Example 1. Bounds on the energy as the distance changes: KrF⁺ at 1.71 Å (singlet), in cc-pVDZ

KrF⁺, with its nuclei 1.71 Å apart along z. We keep 14 electrons in 26 localized RHF/cc-pVDZ orbitals, and freeze 30 core electrons. They are 7 filled, 1 empty valence and 18 outer. We vary the distance, and find the orbitals anew at each point.

At each point H is the Hamiltonian in those orbitals, defined by its integrals rounded to doubles, and E₀ is its lowest singlet energy, in this finite basis and not the continuum. Energies are in millihartree, measured from −2850.83379 hartree. Hartree–Fock means the solution that our iterations reach, which need not be the lowest. Bounds are proved, rounding errors included, and other numbers are only computed. The bounds are rounded outwards, and the windows between them come from the printed numbers. A solve can stop short of its optimum, usually by under 0.1 millihartree, so two solves of the same program can differ slightly.

A lower bound L comes from a semidefinite program that writes H − L as a sum of squares, plus terms that vanish at this electron number and spin. The P, Q and G conditions supply the squares O†O in which O is a sum of terms a_p a_q (P), of terms a†_p a†_q (Q), or of terms a†_p a_q and a constant (G). The T2′ condition supplies (C + u)†(C + u) + (C + v)(C + v)†, whose three-body parts cancel. Here C is a sum of cubic terms a†_p a_q a_r, and u and v are sums of single annihilators. The T1 condition supplies C†C + CC† with C a sum of terms a_p a_q a_r. For a singlet, T1 and T2′ each split by the spin of C, into a doublet and a quartet part. The quartet part of T2′ has no u or v, so it is plain T2. The dual program minimizes the energy over one- and two-electron density matrices that give the vanishing terms a zero mean and no allowed square a negative one. No real state need have these relaxed density matrices. A square's mean is a quadratic form in its coefficients, so each condition says that this form's matrix has no negative eigenvalue. To write it, we normal-order the terms with respect to Hartree–Fock, and count distinct products of spin-orbital operators as orthonormal.

In the tables of lower bounds, each row adds its own conditions to P, Q and G. T2′ there means its doublet part. Some rows restrict the index triples pqr of C, but not u and v. Occupied means filled in Hartree–Fock, and outer orbitals are the empty ones beyond the valence shells. Before the bound comes the lowest eigenvalue of the added matrix at the relaxed density matrices of P, Q and G (in the last row, of T1 and the T2 quartet at those of T2′), in thousandths. A negative eigenvalue is a violation, and any above −0.05 is shown as 0. The charge is the net charge of F, from intrinsic atomic orbitals (built on a minimal ANO-RCC basis), with each outer orbital counted on its own atom.

Upper bounds come from selected-CI trial states of up to about a million determinants. For each state we try two or more choices of orbitals and starting point, suggested by a rough solve with the whole T2′ doublet, and keep the most promising. The number in brackets after each upper bound is the state's second-order perturbation correction, which estimates how far the bound is from the truth, unless the search has missed a lower state. Where a second-order correction has too many terms to sum, we estimate it from a random sample of them. After the rough solve, each solve starts near the trial state's density matrices or from an earlier solution, so a relaxed value that hardly affects the lower bound can stay too close to the trial state's.

To gauge the correlation, we look at some of the strongest pair excitations, which move both electrons of a filled orbital i to an empty one a. Each couples to Hartree–Fock by K = (ia|ia) and lies Δ above it, so mixing in that one alone changes the energy by Δ/2 − √(Δ²/4 + K²). We also test some standard approximations, for the same H, against the bounds, and round them towards the bounds. The Hartree–Fock and coupled-cluster equations have several solutions, and we give the ones that our iterations reach. Our Hartree–Fock solution need not be the lowest, and the approximations' errors depend on it. A leading U means that the method starts from unrestricted Hartree–Fock. Such a method mixes spins, so it may describe a lower state of another spin. We seek an unrestricted Hartree–Fock solution from ten random starts, go on with the most promising, and give it wherever it converges to more than 0.1 below the restricted one. We discard a search that doesn't converge, even if it has already gone far lower.

At 1.51 Å.
Hartree–Fock gives 42.7.
Pair excitations: σ(Kr–F) → σ*(Kr–F) has K = 174 and Δ = 1934, which give −15.5; py(F) → outer py(F) has K = 173 and Δ = 3416, which give −8.7.
Approximations: MP2 −260.3, CCSD −273.3, CCSD(T) −278.6.
The trial state has the natural occupations …, 1.97, 1.95, 0.06, 0.02, … and the charge −0.25, and gives E₀ ≤ −278.5 (−0.96).
conditions | T2′ triples | lowest eigenvalue | E₀ ≥ | window | relaxed charge
P, Q and G alone | 0 | – | −371.4 | 92.9 | −0.23
T2′ with no outer index | 512 | −5.7 | −370.5 | 92.0 | −0.23
T2′ with at most one outer index | 3968 | −13.6 | −305.1 | 26.6 | −0.24
T2′ in full | 17576 | −25.1 | −281.5 | 3.0 | −0.25
T2′, T1 and the T2 quartet | – | 0 | −281.5 | 3.0 | −0.25
Too high: MP2 by at least 18.2 and CCSD by at least 5.2. Between the bounds or within 0.1 of them: CCSD(T).

At 1.71 Å.
Hartree–Fock gives 0.0.
Pair excitations: σ(Kr–F) → σ*(Kr–F) has K = 189 and Δ = 1207, which give −28.9; px(F) → outer px(F) has K = 175 and Δ = 3333, which give −9.2.
Approximations: MP2 −313.8, CCSD −328.6, CCSD(T) −335.6.
The trial state has the natural occupations …, 1.97, 1.91, 0.09, 0.02, … and the charge −0.12, and gives E₀ ≤ −336.0 (−0.81).
conditions | T2′ triples | lowest eigenvalue | E₀ ≥ | window | relaxed charge
P, Q and G alone | 0 | – | −431.0 | 95.0 | −0.11
T2′ with no outer index | 512 | −8.0 | −429.8 | 93.8 | −0.10
T2′ with at most one outer index | 3968 | −15.6 | −362.3 | 26.3 | −0.11
T2′ in full | 17576 | −27.4 | −339.3 | 3.3 | −0.12
T2′, T1 and the T2 quartet | – | 0 | −339.3 | 3.3 | −0.12
Too high: MP2 by at least 22.2, CCSD by at least 7.4 and CCSD(T) by at least 0.4.

At 2.00 Å.
Hartree–Fock gives 24.8, and unrestricted −14.3 with ⟨S²⟩ = 0.70.
Pair excitations: σ(Kr–F) → σ*(Kr–F) has K = 201 and Δ = 676, which give −55.2; px(F) → outer px(F) has K = 174 and Δ = 3278, which give −9.2.
Approximations: MP2 −301.1, CCSD −322.3, CCSD(T) −333.9, UMP2 −270.9, UCCSD −319.3, UCCSD(T) −330.3.
The trial state has the natural occupations …, 1.97, 1.81, 0.20, 0.02, … and the charge 0.01, and gives E₀ ≤ −335.0 (−0.70).
conditions | T2′ triples | lowest eigenvalue | E₀ ≥ | window | relaxed charge
P, Q and G alone | 0 | – | −435.8 | 100.8 | 0.03
T2′ with no outer index | 512 | −10.1 | −433.9 | 98.9 | 0.03
T2′ with at most one outer index | 3968 | −20.7 | −361.9 | 26.9 | 0.03
T2′ in full | 17576 | −31.5 | −338.9 | 3.9 | 0.01
T2′, T1 and the T2 quartet | – | −0.4 | −338.7 | 3.7 | 0.01
Too high: MP2 by at least 33.9, CCSD by at least 12.7, CCSD(T) by at least 1.1, UMP2 by at least 64.1, UCCSD by at least 15.7 and UCCSD(T) by at least 4.7.

At 2.35 Å.
Hartree–Fock gives 79.3. Our unrestricted search doesn't converge to a solution more than 0.1 lower here, so we discard it, however low it has gone.
Pair excitations: σ(Kr–F) → σ*(Kr–F) has K = 202 and Δ = 438, which give −78.9; px(F) → outer px(F) has K = 171 and Δ = 3270, which give −8.9.
Approximations: MP2 −256.7, CCSD −289.7, CCSD(T) −313.5.
The trial state has the natural occupations …, 1.97, 1.60, 0.41, 0.02, … and the charge 0.05, and gives E₀ ≤ −312.3 (−0.57).
conditions | T2′ triples | lowest eigenvalue | E₀ ≥ | window | relaxed charge
P, Q and G alone | 0 | – | −424.4 | 112.1 | 0.12
T2′ with no outer index | 512 | −19.0 | −421.0 | 108.7 | 0.11
T2′ with at most one outer index | 3968 | −28.0 | −343.9 | 31.6 | 0.11
T2′ in full | 17576 | −36.8 | −320.3 | 8.0 | 0.08
T2′, T1 and the T2 quartet | – | −2.5 | −318.9 | 6.6 | 0.07
Too high: MP2 by at least 55.6 and CCSD by at least 22.6. Between the bounds or within 0.1 of them: CCSD(T).

At 2.80 Å.
Hartree–Fock gives 134.3. Our unrestricted search doesn't converge to a solution more than 0.1 lower here, so we discard it, however low it has gone.
Pair excitations: σ(Kr–F) → σ*(Kr–F) has K = 193 and Δ = 375, which give −81.6; s(F) → σ*(Kr–F) has K = 132 and Δ = 1906, which give −9.1.
Approximations: MP2 −212.2, CCSD −260.7, CCSD(T) −323.3.
The trial state has the natural occupations …, 1.97, 1.00, 1.00, 0.01, … and the charge 0.02, and gives E₀ ≤ −298.7 (−0.28).
conditions | T2′ triples | lowest eigenvalue | E₀ ≥ | window | relaxed charge
P, Q and G alone | 0 | – | −419.9 | 121.2 | 0.14
T2′ with no outer index | 512 | −13.7 | −417.0 | 118.3 | 0.14
T2′ with at most one outer index | 3968 | −23.3 | −340.3 | 41.6 | 0.14
T2′ in full | 17576 | −34.9 | −317.5 | 18.8 | 0.14
T2′, T1 and the T2 quartet | – | −4.1 | −313.7 | 15.0 | 0.11
Too low: CCSD(T) by at least 9.6. Too high: MP2 by at least 86.5 and CCSD by at least 38.0.

At 3.35 Å.
Hartree–Fock gives 170.8. Our unrestricted search doesn't converge to a solution more than 0.1 lower here, so we discard it, however low it has gone.
Pair excitations: σ(Kr–F) → σ*(Kr–F) has K = 181 and Δ = 408, which give −68.7; px(F) → σ*(Kr–F) has K = 37 and Δ = 109, which give −11.4.
Approximations: MP2 −187.9, CCSD −248.2, CCSD(T) −416.6.
The trial state has the natural occupations …, 1.97, 1.00, 1.00, 0.01, … and the charge 0.00, and gives E₀ ≤ −296.2 (−0.21).
conditions | T2′ triples | lowest eigenvalue | E₀ ≥ | window | relaxed charge
P, Q and G alone | 0 | – | −420.0 | 123.8 | 0.18
T2′ with no outer index | 512 | −13.5 | −417.2 | 121.0 | 0.18
T2′ with at most one outer index | 3968 | −23.0 | −343.7 | 47.5 | 0.18
T2′ in full | 17576 | −35.0 | −322.0 | 25.8 | 0.18
T2′, T1 and the T2 quartet | – | −5.0 | −317.5 | 21.3 | 0.15
Too low: CCSD(T) by at least 99.1. Too high: MP2 by at least 108.3 and CCSD by at least 48.0.

At 4.05 Å.
Hartree–Fock gives 188.7. Our unrestricted search doesn't converge to a solution more than 0.1 lower here, so we discard it, however low it has gone.
Pair excitations: σ(Kr–F) → σ*(Kr–F) has K = 172 and Δ = 472, which give −56.0; py(F) → σ*(Kr–F) has K = 38 and Δ = 83, which give −14.8.
Approximations: MP2 −186.9, CCSD −245.9, CCSD(T) −585.7.
The trial state has the natural occupations …, 1.97, 1.00, 1.00, 0.01, … and the charge 0.00, and gives E₀ ≤ −294.3 (−0.16).
conditions | T2′ triples | lowest eigenvalue | E₀ ≥ | window | relaxed charge
P, Q and G alone | 0 | – | −422.3 | 128.0 | 0.21
T2′ with no outer index | 512 | −13.7 | −419.6 | 125.3 | 0.21
T2′ with at most one outer index | 3968 | −23.8 | −346.8 | 52.5 | 0.20
T2′ in full | 17576 | −36.5 | −325.4 | 31.1 | 0.20
T2′, T1 and the T2 quartet | – | −8.4 | −320.3 | 26.0 | 0.17
Too low: CCSD(T) by at least 265.4. Too high: MP2 by at least 107.4 and CCSD by at least 48.4.

The best bounds put the energy relative to 1.71 Å in these intervals.
point | at least | at most
1.51 Å | 54.5 | 60.8
2.00 Å | −2.7 | 4.3
2.35 Å | 17.1 | 27.0
2.80 Å | 22.3 | 40.6
3.35 Å | 18.5 | 43.1
4.05 Å | 15.7 | 45.0
They prove that the lowest of these points is 1.71 Å or 2.00 Å, but don't decide which.

Example 2. Bounds on the energy as the distance changes: CSe at 1.65 Å (singlet), in 6-31G

The definitions and methods carry over from above, with every symbol now referring to this example.

CSe, with its nuclei 1.65 Å apart along z. We keep 10 electrons in 21 localized RHF/6-31G orbitals, and freeze 30 core electrons. They are 5 filled, 3 empty valence and 13 outer. We vary the distance, and find the orbitals anew at each point.

Energies are in millihartree, measured from −2437.21861 hartree.

The charge is the net charge of Se, from intrinsic atomic orbitals (built on a minimal ANO-RCC basis), with each outer orbital counted on its own atom.

Our Hartree–Fock solution need not be the lowest, and the approximations' errors depend on it.

At 1.46 Å.
Hartree–Fock gives 64.0.
Pair excitations: πy(C–Se) → πy*(C–Se) has K = 107 and Δ = 725, which give −15.5; sp(C) → πx*(C–Se) has K = 64 and Δ = 587, which give −6.9.
Approximations: MP2 −74.6, CCSD −81.4, CCSD(T) −88.1.
The trial state has the natural occupations …, 1.94, 1.94, 0.07, 0.07, … and the charge 0.49, and gives E₀ ≤ −89.0 (−0.02).
conditions | T2′ triples | lowest eigenvalue | E₀ ≥ | window | relaxed charge
P, Q and G alone | 0 | – | −127.8 | 38.8 | 0.48
T2 quartet | – | −17.7 | −110.8 | 21.8 | 0.49
T2′ with at least two indices occupied | 1325 | −21.6 | −109.8 | 20.8 | 0.48
T2′ with no outer index | 512 | −28.8 | −118.0 | 29.0 | 0.49
T2′ with at most one outer index | 3008 | −31.0 | −97.4 | 8.4 | 0.49
T2′ in full | 9261 | −34.5 | −90.4 | 1.4 | 0.49
T2′, T1 and the T2 quartet | – | 0 | −90.4 | 1.4 | 0.49
Too high: MP2 by at least 14.4, CCSD by at least 7.6 and CCSD(T) by at least 0.9.

At 1.65 Å.
Hartree–Fock gives 0.0.
Pair excitations: πy(C–Se) → πy*(C–Se) has K = 101 and Δ = 639, which give −15.6; sp(C) → πx*(C–Se) has K = 75 and Δ = 630, which give −8.8.
Approximations: MP2 −149.2, CCSD −154.5, CCSD(T) −164.1.
The trial state has the natural occupations …, 1.92, 1.92, 0.09, 0.09, … and the charge 0.32, and gives E₀ ≤ −165.4 (−0.03).
conditions | T2′ triples | lowest eigenvalue | E₀ ≥ | window | relaxed charge
P, Q and G alone | 0 | – | −205.5 | 40.1 | 0.32
T2 quartet | – | −21.3 | −188.7 | 23.3 | 0.33
T2′ with at least two indices occupied | 1325 | −24.2 | −188.4 | 23.0 | 0.32
T2′ with no outer index | 512 | −32.4 | −194.8 | 29.4 | 0.33
T2′ with at most one outer index | 3008 | −35.1 | −174.2 | 8.8 | 0.32
T2′ in full | 9261 | −39.0 | −167.1 | 1.7 | 0.32
T2′, T1 and the T2 quartet | – | −0.1 | −167.1 | 1.7 | 0.32
Too high: MP2 by at least 16.2, CCSD by at least 10.9 and CCSD(T) by at least 1.3.

At 1.90 Å.
Hartree–Fock gives 22.3, and unrestricted 13.7 with ⟨S²⟩ = 0.68.
Pair excitations: πy(C–Se) → πy*(C–Se) has K = 91 and Δ = 576, which give −14.0; σ(C–Se) → σ*(C–Se) has K = 125 and Δ = 1273, which give −12.2.
Approximations: MP2 −141.6, CCSD −146.3, CCSD(T) −161.5, UMP2 −101.3, UCCSD −148.7, UCCSD(T) −158.5.
The trial state has the natural occupations …, 1.89, 1.89, 0.13, 0.13, … and the charge 0.16, and gives E₀ ≤ −163.6 (−0.03).
conditions | T2′ triples | lowest eigenvalue | E₀ ≥ | window | relaxed charge
P, Q and G alone | 0 | – | −205.3 | 41.7 | 0.17
T2 quartet | – | −22.2 | −189.8 | 26.2 | 0.18
T2′ with at least two indices occupied | 1325 | −23.8 | −190.2 | 26.6 | 0.17
T2′ with no outer index | 512 | −31.5 | −194.2 | 30.6 | 0.17
T2′ with at most one outer index | 3008 | −37.9 | −173.6 | 10.0 | 0.16
T2′ in full | 9261 | −41.7 | −166.2 | 2.6 | 0.16
T2′, T1 and the T2 quartet | – | −0.2 | −166.2 | 2.6 | 0.16
Too high: MP2 by at least 22.0, CCSD by at least 17.3, CCSD(T) by at least 2.1, UMP2 by at least 62.3, UCCSD by at least 14.9 and UCCSD(T) by at least 5.1.

At 2.20 Å.
Hartree–Fock gives 92.9, and unrestricted 42.9 with ⟨S²⟩ = 1.16.
Pair excitations: σ(C–Se) → σ*(C–Se) has K = 127 and Δ = 838, which give −18.8; s(C) → πx*(C–Se) has K = 96 and Δ = 698, which give −13.0.
Approximations: MP2 −66.4, CCSD −90.8, CCSD(T) −116.2, UMP2 −39.3, UCCSD −100.2, UCCSD(T) −113.2.
The trial state has the natural occupations …, 1.82, 1.82, 0.19, 0.19, … and the charge 0.05, and gives E₀ ≤ −118.5 (−0.04).
conditions | T2′ triples | lowest eigenvalue | E₀ ≥ | window | relaxed charge
P, Q and G alone | 0 | – | −162.5 | 44.0 | 0.07
T2 quartet | – | −18.8 | −149.0 | 30.5 | 0.07
T2′ with at least two indices occupied | 1325 | −25.5 | −150.1 | 31.6 | 0.07
T2′ with no outer index | 512 | −34.9 | −151.6 | 33.1 | 0.07
T2′ with at most one outer index | 3008 | −42.6 | −131.1 | 12.6 | 0.06
T2′ in full | 9261 | −46.7 | −123.1 | 4.6 | 0.06
T2′, T1 and the T2 quartet | – | −1.4 | −122.8 | 4.3 | 0.06
Too high: MP2 by at least 52.1, CCSD by at least 27.7, CCSD(T) by at least 2.3, UMP2 by at least 79.2, UCCSD by at least 18.3 and UCCSD(T) by at least 5.3.

At 2.60 Å.
Hartree–Fock gives 165.0, and unrestricted 59.0 with ⟨S²⟩ = 1.70.
Pair excitations: s(C) → px(C) has K = 107 and Δ = 693, which give −16.1; σ(C–Se) → σ*(C–Se) has K = 90 and Δ = 784, which give −10.2.
Approximations: MP2 69.9, CCSD −28.5, CCSD(T) −99.1, UMP2 5.9, UCCSD −39.9, UCCSD(T) −49.7.
The trial state has the natural occupations …, 1.68, 1.68, 0.32, 0.32, … and the charge −0.01, and gives E₀ ≤ −59.6 (−0.04).
conditions | T2′ triples | lowest eigenvalue | E₀ ≥ | window | relaxed charge
P, Q and G alone | 0 | – | −107.5 | 47.9 | 0.02
T2 quartet | – | −19.1 | −95.9 | 36.3 | 0.02
T2′ with at least two indices occupied | 1325 | −31.9 | −97.1 | 37.5 | 0.02
T2′ with no outer index | 512 | −40.7 | −97.0 | 37.4 | 0.01
T2′ with at most one outer index | 3008 | −50.9 | −77.1 | 17.5 | 0.01
T2′ in full | 9261 | −55.6 | −68.0 | 8.4 | 0.00
T2′, T1 and the T2 quartet | – | −2.5 | −67.2 | 7.6 | 0.01
Too low: CCSD(T) by at least 31.9. Too high: MP2 by at least 129.5, CCSD by at least 31.1, UMP2 by at least 65.5, UCCSD by at least 19.7 and UCCSD(T) by at least 9.9.

At 3.10 Å.
Hartree–Fock gives 201.6. Our unrestricted search doesn't converge to a solution more than 0.1 lower here, so we discard it, however low it has gone.
Pair excitations: s(C) → py(C) has K = 119 and Δ = 763, which give −18.1; pz(C) → px(C) has K = 28 and Δ = 45, which give −13.4.
Approximations: MP2 128.9, CCSD 95.8, CCSD(T) 91.9.
The trial state has the natural occupations …, 1.49, 1.49, 0.52, 0.52, … and the charge −0.01, and gives E₀ ≤ −18.2 (−0.02).
conditions | T2′ triples | lowest eigenvalue | E₀ ≥ | window | relaxed charge
P, Q and G alone | 0 | – | −65.0 | 46.8 | 0.01
T2 quartet | – | −18.7 | −54.8 | 36.6 | 0.01
T2′ with at least two indices occupied | 1325 | −36.6 | −55.9 | 37.7 | 0.00
T2′ with no outer index | 512 | −53.3 | −55.6 | 37.4 | 0.00
T2′ with at most one outer index | 3008 | −64.3 | −37.0 | 18.8 | 0.00
T2′ in full | 9261 | −67.2 | −27.8 | 9.6 | 0.00
T2′, T1 and the T2 quartet | – | −4.8 | −26.7 | 8.5 | 0.00
Too high: MP2 by at least 147.1, CCSD by at least 114.0 and CCSD(T) by at least 110.1.

At 3.75 Å.
Hartree–Fock gives 218.9, and unrestricted 119.7 with ⟨S²⟩ = 1.99.
Pair excitations: pz(C) → py(C) has K = 29 and Δ = 20, which give −20.7; s(C) → py(C) has K = 119 and Δ = 759, which give −18.2.
Approximations: MP2 151.8, CCSD 111.7, CCSD(T) 108.4, UMP2 74.1, UCCSD 14.1, UCCSD(T) 0.5.
The trial state has the natural occupations …, 1.35, 1.35, 0.65, 0.65, … and the charge 0.00, and gives E₀ ≤ −1.2 (−0.01).
conditions | T2′ triples | lowest eigenvalue | E₀ ≥ | window | relaxed charge
P, Q and G alone | 0 | – | −39.5 | 38.3 | 0.00
T2 quartet | – | −21.9 | −30.6 | 29.4 | 0.00
T2′ with at least two indices occupied | 1325 | −39.6 | −32.0 | 30.8 | 0.00
T2′ with no outer index | 512 | −63.5 | −32.7 | 31.5 | −0.01
T2′ with at most one outer index | 3008 | −73.8 | −16.1 | 14.9 | −0.01
T2′ in full | 9261 | −77.0 | −8.0 | 6.8 | 0.00
T2′, T1 and the T2 quartet | – | −5.2 | −6.6 | 5.4 | 0.00
Too high: MP2 by at least 153.0, CCSD by at least 112.9, CCSD(T) by at least 109.6, UMP2 by at least 75.3, UCCSD by at least 15.3 and UCCSD(T) by at least 1.7.

The best bounds put the energy relative to 1.65 Å in these intervals.
point | at least | at most
1.46 Å | 75.0 | 78.1
1.90 Å | −0.8 | 3.5
2.20 Å | 42.6 | 48.6
2.60 Å | 98.2 | 107.5
3.10 Å | 138.7 | 148.9
3.75 Å | 158.8 | 165.9
They prove that the lowest of these points is 1.65 Å or 1.90 Å, but don't decide which.

Example 3. Bounds on the energy as Sc–F2 and Sc–F3 change: ScF₂⁺ (singlet), in 6-31G

The definitions and methods carry over from above, with every symbol now referring to this example.

ScF₂⁺, linear at the metal. Its nuclei are fixed at these points, in Å:
Sc 0 0 0
F2 0 0 1.79
F3 0 0 −1.79
We keep 16 electrons in 34 localized RHF/6-31G orbitals, and freeze 22 core electrons. They are 8 filled, 6 empty valence and 20 outer. We vary Sc–F2 and Sc–F3, and find the orbitals anew at each point.

Energies are in millihartree, measured from −958.43639 hartree.

We use the doublet part of T2′, in which C has spin ½ and is a sum of terms E_pq a_r, where E_pq = a†_p↑ a_q↑ + a†_p↓ a_q↓.

In the tables of lower bounds, each row adds its own conditions to P, Q and G. Before the bound comes the lowest eigenvalue of the added matrix at the relaxed density matrices of P, Q and G, in thousandths. The charge is the net charge of F2 and F3, from intrinsic atomic orbitals (built on a minimal ANO-RCC basis, with no 4p shell on Sc), with each outer orbital counted on its own atom.

Our Hartree–Fock solution need not be the lowest, and the approximations' errors depend on it.

At 1.79 Å.
Hartree–Fock gives 0.0.
Pair excitations: px(F3) → outer px(F3) has K = 161 and Δ = 3411, which give −7.6; sp(F2) → outer pz(F2) has K = 120 and Δ = 4142, which give −3.5.
Approximations: MP2 −298.6, CCSD −287.4, CCSD(T) −297.1.
The trial state has the natural occupations …, 1.97, 1.97, 0.04, 0.04, … and the charge −0.93, and gives E₀ ≤ −296.4 (−1.3).
conditions | T2′ triples | lowest eigenvalue | E₀ ≥ | window | relaxed charge
P, Q and G alone | 0 | – | −341.3 | 44.9 | −0.84
T2′ with no outer index | 2744 | −6.1 | −339.4 | 43.0 | −0.85
T2′ in full | 39304 | −17.2 | −299.5 | 3.1 | −0.92
Too high: CCSD by at least 9.0. Between the bounds or within 0.1 of them: MP2 and CCSD(T).

At 2.05 Å, where the nuclei that differ from the full geometry above are at F2 0 0 2.05; F3 0 0 −2.05.
Hartree–Fock gives 46.9.
Pair excitations: px(F3) → outer px(F3) has K = 169 and Δ = 3291, which give −8.7; pz(F3) → outer pz(F3) has K = 157 and Δ = 3621, which give −6.8.
Approximations: MP2 −262.3, CCSD −250.8, CCSD(T) −263.3.
The trial state has the natural occupations …, 1.96, 1.96, 0.05, 0.04, … and the charge −1.06, and gives E₀ ≤ −261.8 (−2.2).
conditions | T2′ triples | lowest eigenvalue | E₀ ≥ | window | relaxed charge
P, Q and G alone | 0 | – | −309.9 | 48.1 | −0.93
T2′ with no outer index | 2744 | −6.3 | −308.9 | 47.1 | −0.94
T2′ in full | 39304 | −19.1 | −267.2 | 5.4 | −1.02
Too high: CCSD by at least 11.0. Between the bounds or within 0.1 of them: MP2 and CCSD(T).

At 2.35 Å, where the nuclei that differ from the full geometry above are at F2 0 0 2.35; F3 0 0 −2.35.
Hartree–Fock gives 169.4.
Pair excitations: py(F3) → outer py(F3) has K = 175 and Δ = 3205, which give −9.5; pz(F3) → outer pz(F3) has K = 152 and Δ = 3564, which give −6.5.
Approximations: MP2 −148.5, CCSD −137.6, CCSD(T) −155.5.
The trial state has the natural occupations …, 1.95, 1.94, 0.08, 0.05, … and the charge −1.06, and gives E₀ ≤ −154.3 (−2.6).
conditions | T2′ triples | lowest eigenvalue | E₀ ≥ | window | relaxed charge
P, Q and G alone | 0 | – | −214.2 | 59.9 | −0.87
T2′ with no outer index | 2744 | −8.9 | −213.0 | 58.7 | −0.88
T2′ in full | 39304 | −23.1 | −166.5 | 12.2 | −0.94
Too high: MP2 by at least 5.8 and CCSD by at least 16.7. Between the bounds or within 0.1 of them: CCSD(T).

At 2.75 Å, where the nuclei that differ from the full geometry above are at F2 0 0 2.75; F3 0 0 −2.75.
Hartree–Fock gives 333.6, and unrestricted 237.8 with ⟨S²⟩ = 1.76.
Pair excitations: px(F2) → outer px(F2) has K = 180 and Δ = 3158, which give −10.2; σ(Sc–F2) → σ*(F2–Sc–F3) has K = 93 and Δ = 909, which give −9.4.
Approximations: MP2 3.2, CCSD 11.3, CCSD(T) −15.1, UMP2 58.1. Our UCCSD iterations don't converge.
The trial state has the natural occupations …, 1.88, 1.87, 0.17, 0.13, … and the charge −0.84, and gives E₀ ≤ −20.3 (−3.7).
conditions | T2′ triples | lowest eigenvalue | E₀ ≥ | window | relaxed charge
P, Q and G alone | 0 | – | −108.2 | 87.9 | −0.70
T2′ with no outer index | 2744 | −14.7 | −106.7 | 86.4 | −0.70
T2′ in full | 39304 | −30.3 | −58.8 | 38.5 | −0.72
Too high: MP2 by at least 23.5, CCSD by at least 31.6, CCSD(T) by at least 5.2 and UMP2 by at least 78.4.

At 3.20 Å, where the nuclei that differ from the full geometry above are at F2 0 0 3.2; F3 0 0 −3.2.
Hartree–Fock gives 480.7, and unrestricted 243.7 with ⟨S²⟩ = 1.93.
Pair excitations: σ(Sc–F2) → σ*(F2–Sc–F3) has K = 125 and Δ = 553, which give −26.9; px(F2) → outer px(F2) has K = 182 and Δ = 3153, which give −10.5.
Approximations: MP2 110.1, CCSD 113.3, CCSD(T) 74.6, UMP2 79.1, UCCSD 58.9, UCCSD(T) 56.7.
The trial state has the natural occupations …, 1.64, 1.01, 1.00, 0.33, … and the charge −0.21, and gives E₀ ≤ 54.2 (−1.1).
conditions | T2′ triples | lowest eigenvalue | E₀ ≥ | window | relaxed charge
P, Q and G alone | 0 | – | −38.4 | 92.6 | −0.49
T2′ with no outer index | 2744 | −29.6 | −36.7 | 90.9 | −0.52
T2′ in full | 39304 | −43.7 | 8.9 | 45.3 | −0.50
Too high: MP2 by at least 55.9, CCSD by at least 59.1, CCSD(T) by at least 20.4, UMP2 by at least 24.9, UCCSD by at least 4.7 and UCCSD(T) by at least 2.5.

At 3.85 Å, where the nuclei that differ from the full geometry above are at F2 0 0 3.85; F3 0 0 −3.85.
Hartree–Fock gives 619.8. Our unrestricted search doesn't converge to a solution more than 0.1 lower here, so we discard it, however low it has gone.
Pair excitations: σ(Sc–F3) → σ*(F2–Sc–F3) has K = 172 and Δ = 298, which give −78.6; px(F2) → outer px(F2) has K = 182 and Δ = 3161, which give −10.4.
Approximations: MP2 117.4, CCSD 165.2, CCSD(T) 59.5.
The trial state has the natural occupations …, 1.19, 1.00, 1.00, 0.81, … and the charge 0.06, and gives E₀ ≤ 67.1 (−0.27).
conditions | T2′ triples | lowest eigenvalue | E₀ ≥ | window | relaxed charge
P, Q and G alone | 0 | – | 1.9 | 65.2 | −0.18
T2′ with no outer index | 2744 | −55.5 | 2.9 | 64.2 | −0.17
T2′ in full | 39304 | −68.0 | 43.6 | 23.5 | −0.21
Too high: MP2 by at least 50.3 and CCSD by at least 98.1. Between the bounds or within 0.1 of them: CCSD(T).

The best bounds put the energy relative to 1.79 Å in these intervals.
point | at least | at most
2.05 Å | 29.2 | 37.7
2.35 Å | 129.9 | 145.2
2.75 Å | 237.6 | 279.2
3.20 Å | 305.3 | 353.7
3.85 Å | 340.0 | 366.6
They prove that 1.79 Å is the lowest of these points.